Grand potential of free fermions on the simple cubic lattice with two types of bond at T = 1

The infinite simple cubic lattice has sites A and B in each cell (r₁,r₂,r₃). With a bare letter meaning cell 0, the bonds of type 1 are the translates of A–A(0,1,0), A–A(0,0,1), A–B and A–B(−1,0,0); those of type 2 are the translates of B–B(0,1,0) and B–B(0,0,1). Spinless fermions hop with the one-particle matrix h, whose elements are −1 on type 1 and −2 on type 2, with site energies 2 on A and 0 on B measured from the chemical potential. With Boltzmann's constant 1, bound W = 1/2 − T ln 2 − Ω, where Ω is the grand potential per site.

Bounds are rounded outwards (lower ones down, upper ones up), and the gaps between them come from the printed numbers. The factor by which the site weights grow is rounded up to a multiple of 1/2.

Over h's eigenvalues ε, Ω = ⟨ε⟩/2 − T⟨ln 2cosh(ε/2T)⟩. So W is the mean of g(x) = ln cosh((1/2)√x) over the spectrum of x = h². As a sum of T ln(1 + x/ν²) over Matsubara frequencies ν, g has derivatives of alternating sign. The absolute entries of h map the site weights (2, 3) to (18, 28), at most 19/2 times as much, so x ≤ 361/4.

Summing the squares in a row of hᵏ gives the diagonal of h²ᵏ.
At A, h²: 2² + 6×1² = 10; h⁴: 10² + 4×4² + 8×3² + 6×2² + 6×1² = 266; h⁶: 40² + 2×35² + 4×29² + 8×14² + 4×12² + 8×8² + 8×7² + 4×6² + 10×4² + 8×3² + 6×1² = 10844.
At B, h²: 4×2² + 2×1² = 18; h⁴: 18² + 4×8² + 4×4² + 8×3² + 2×2² + 2×1² = 726; h⁶: 4×82² + 2×35² + 8×24² + 8×14² + 12×8² + 8×7² + 8×5² + 4² + 2×2² + 2×1² = 36908.

For k = 0, 1, …, the moments mₖ = ⟨xᵏ⟩ begin 1, 14, 496, 23876, 1327240, 80011164, 5082761416, 335213826696. The means of (361/4 − x)xᵏ begin 305/4, 1535/2, 20888, 827569, 39772246, 2138246135.

A Gauss, Radau or Lobatto rule replaces the spectrum by a few weighted nodes with the same moments up to order K, fixing none, one or both ends of x's range as nodes. The others are the roots of a polynomial that is orthogonal under the weight which vanishes at those ends. The rule integrates a Hermite interpolant of g, whose remainder has one sign, so rules with a node at 0 give lower bounds and the others upper bounds.
K = 1: Lobatto gives (305/361) g(0) + (56/361) g(361/4), so W ≥ 0.629.
   Gauss gives g(14), so W ≤ 1.202.
K = 2: Radau gives (75/124) g(0) + (49/124) g(248/7), so W ≥ 0.903.
   Radau gives 0.95093 g(614/61) + (192/3913) g(361/4) ≈ 0.8884 + 0.1991, so W ≤ 1.088.
K = 3: Lobatto gives 0.5324 g(0) + 0.4474 g(27.22) + 0.02021 g(361/4) ≈ 0 + 0.859 + 0.082, so W ≥ 0.941.
   Gauss, from the roots of 25x² − 1411x + 7354, gives 0.8173 g(5.810) + 0.1827 g(50.63) ≈ 0.489 + 0.524, so W ≤ 1.013.
K = 4: Radau, from the roots of 3677x² − 280786x + 3676986, gives 0.4269 g(0) + 0.47070 g(16.785) + 0.10238 g(59.578) ≈ 0 + 0.6457 + 0.3242, so W ≥ 0.969.
   Radau, from the roots of x² − 46.8992x + 198.127, gives 0.7636 g(4.694) + 0.2273 g(42.20) + 0.009132 g(361/4) ≈ 0.381 + 0.581 + 0.037, so W ≤ 0.999.
K = 5: Lobatto, from the roots of x² − 66.577x + 733.68, gives 0.3886 g(0) + 0.47403 g(13.938) + 0.1330 g(52.64) + 0.004344 g(361/4) ≈ 0 + 0.567 + 0.390 + 0.018, so W ≥ 0.975.
   Gauss, from the roots of 784887x³ − 75781891x² + 1679216749x − 4661178562, gives 0.6642 g(3.231) + 0.27142 g(28.241) + 0.06436 g(65.08) ≈ 0.2384 + 0.5344 + 0.2150, so W ≤ 0.988.

Gaps are relative to the last row's midpoint, W ≈ 0.982, and some odd K are skipped.
K | W ≥ | W ≤ | gap/W
6 | 0.9797 | 0.9853 | 0.57%
7 | 0.9809 | 0.9835 | 0.26%
8 | 0.9817 | 0.9830 | 0.13%
10 | 0.98217 | 0.98243 | 0.026%
12 | 0.982261 | 0.982318 | 0.0058%
14 | 0.982281 | 0.982295 | 0.0014%
These rules and 14 exact moments took 0.2 s. The high-temperature series begins 7/4 − 31/12 + 5969/720 − 564077/16128 ≈ −27.52, with growing terms. At K = 8, knowing only x ≤ 361/2 gives W ≤ 0.9833, and having no ceiling W ≤ 0.9835, which multiply the gap by 1.2 and 1.4.

The derivatives of ½√x tanh(√x/2T) and of √x alternate too. At K = 14, the first gives the energy −0.87583 ≤ ⟨H − μN⟩ ≤ −0.87569 per site, hence for the entropy s = (⟨H − μN⟩ − Ω)/T, 0.29959 ≤ s ≤ 0.29976. The second gives −1.029 ≤ Ω ≤ −0.989 at T = 0.